Certified bond orders and charges of a C₁₂H₁₂ non-Kekulé diradical with one pentagon in the Hubbard model

The molecule is C₁₂H₁₂, with the SMILES [CH2]C(=C)C([CH2])=C1C=CC=C1C=C. Its 12 carbons, numbered in that order, have one π orbital each, and the 12 bonds are 1–2–3, 4–5, 6–7–…–12, 2–4, 4–6 and 6–10. The Hamiltonian is H = −t Σ hᵢⱼ + U Σ nᵢ↑nᵢ↓, where hᵢⱼ = Σσ (c†ᵢσ cⱼσ + h.c.) hops along a bond. Here t = 1 and U = 4, so energies are in units of t.

Consider the lowest state of this finite lattice model with 12 π electrons and total spin S = Sᶻ = 0, or the equal mixture if there are several. We bound its expectation values of 12 local operators X, such as h₁₁,₁₂, n₇, n₁↑n₁↓ and S₁₁·S₁₂. A bond's order is ⟨hᵢⱼ⟩/2.

Bounds are rounded outwards (lower ones down, upper ones up, after a tiny safety margin that can shift even round values). Ratios and percentages come from the printed numbers.

The Hückel levels are −2.343, −1.833, −1.272, −1, −0.471, −0.365, 0, 0.673, 1, 1.564, 1.814 and 2.233, so 12 free electrons close a shell below a gap of 0.365. Atom by atom, the frontier orbitals are (0.10, 0.04, 0.10, −0.18, −0.50, 0.39, −0.05, −0.41, −0.10, 0.38, −0.16, −0.44) at −0.365 and (0.71, 0, −0.71, 0, 0, 0, 0, 0, 0, 0, 0, 0) at 0. A Lanczos vector of spin 0 over 853,776 determinants shows that the lowest singlet has ⟨H⟩ ≤ −6.4745, against −5.2264 for the best determinant found, a correlation energy of 1.2481. So that singlet's ⟨X⟩ lies between the least and greatest values over all moments that obey its ceiling on ⟨H⟩, make ⟨A†B⟩ a positive semidefinite matrix, and have ⟨A†Z⟩ = 0 for Z = Σnᵢ − 12 and the total Sᶻ and S⁺. They are also invariant under spin rotations and the symmetry (1↔3). A and B run over 1, cᵢσ, nᵢ, nᵢ↑nᵢ↓, cᵢ↑cᵢ↓ and the spins Sᵢ and the families below, together with adjoints, spin-rotated images and i ↔ j.

level | added | moments | ⟨H⟩ ≥ | room under the ceiling | room/correlation energy | seconds for all X
1 | nᵢ↓cᵢ↑ on the 12 atoms | 580 | −7.8241 | 1.3496 | 108% | 8.8
2 | Sᶻᵢcⱼ↑ + S⁻ᵢcⱼ↓ on the 12 bonds | 1189 | −7.0833 | 0.6088 | 49% | 40
3 | c†ᵢσ cⱼσ′ and cᵢσ cⱼσ′ on the 12 bonds | 1836 | −7.0056 | 0.5311 | 43% | 100
4 | stationarity conditions, ⟨[H, A†B]⟩ = 0, true of any eigenstate, for A and B of the form cᵢ↑ or nᵢ↓cᵢ↑ | 1975 | −6.9854 | 0.5109 | 41% | 160

Each end of each interval on ⟨X⟩ has its own verified certificate.

X | free electrons | level 1 | level 2 | level 3 | level 4 | symmetry-averaged trial state
h₁₂ | 1.321 | [−0.04, 1.42] | [0.32, 1.38] | [0.366, 1.355] | [0.518, 1.182] | 0.995
h₂₄ | 0.705 | [−0.68, 1.81] | [−0.23, 1.56] | [−0.162, 1.520] | [0.002, 1.309] | 0.648
h₄₅ | 1.671 | [−0.60, 1.99] | [−0.03, 1.88] | [0.046, 1.847] | [0.149, 1.463] | 1.078
h₆,₁₀ | 1.062 | [−0.67, 1.87] | [−0.23, 1.68] | [−0.157, 1.642] | [−0.024, 1.468] | 0.504
h₁₁,₁₂ | 1.784 | [−0.56, 2.01] | [0.02, 1.93] | [0.113, 1.908] | [0.198, 1.444] | 1.265
h₁₁,₁₂ − h₆,₁₀ | 0.722 | [−1.71, 2.26] | [−1.01, 1.77] | [−0.911, 1.675] | [−0.689, 1.352] | 0.761
n₆ | 1.155 | [0.41, 1.61] | [0.62, 1.41] | [0.647, 1.378] | [0.794, 1.217] | 0.984
n₇ | 1.171 | [0.40, 1.62] | [0.62, 1.41] | [0.653, 1.377] | [0.783, 1.225] | 1.023
n₁↑n₁↓ | 0.062 | [−0.01, 0.35] | [−0.01, 0.24] | [−0.001, 0.222] | [0.018, 0.172] | 0.056
n₁₀↑n₁₀↓ | 0.333 | [−0.01, 0.62] | [−0.01, 0.44] | [0.000, 0.409] | [0.027, 0.307] | 0.121
S₆·S₁₀ | −0.106 | [−0.74, 0.74] | [−0.65, 0.22] | [−0.620, 0.206] | [−0.564, 0.193] | −0.042
S₁₁·S₁₂ | −0.298 | [−0.76, 0.76] | [−0.73, 0.21] | [−0.724, 0.163] | [−0.622, 0.138] | −0.518

No level proves that bond 11–12 has a higher order than 6–10, that the interaction lowers ⟨S₁₁·S₁₂⟩, that atom 7 has a negative π charge or that atom 6 has a positive π charge, as in the trial state. Subtracting level 4's intervals of h₁₁,₁₂ and h₆,₁₀ would give [−1.270, 1.468], 1.34 times as wide as bounding the difference itself. Stationarity narrows the intervals by 8% for S₆·S₁₀ up to 42% for n₆.

A worse trial state raises the ceiling. At level 3 the interval for h₆,₁₀ then grows like this:

ceiling raised by | room | interval | width/√room
0 | 0.5311 | [−0.157, 1.642] | 2.5
0.5 | 1.0311 | [−0.494, 1.849] | 2.3
2 | 2.5311 | [−1.210, 2.001] | 2.0
8 | 8.5311 | [−2.001, 2.001] | 1.4

From the first row to the third, the width goes as the room to the power 0.37.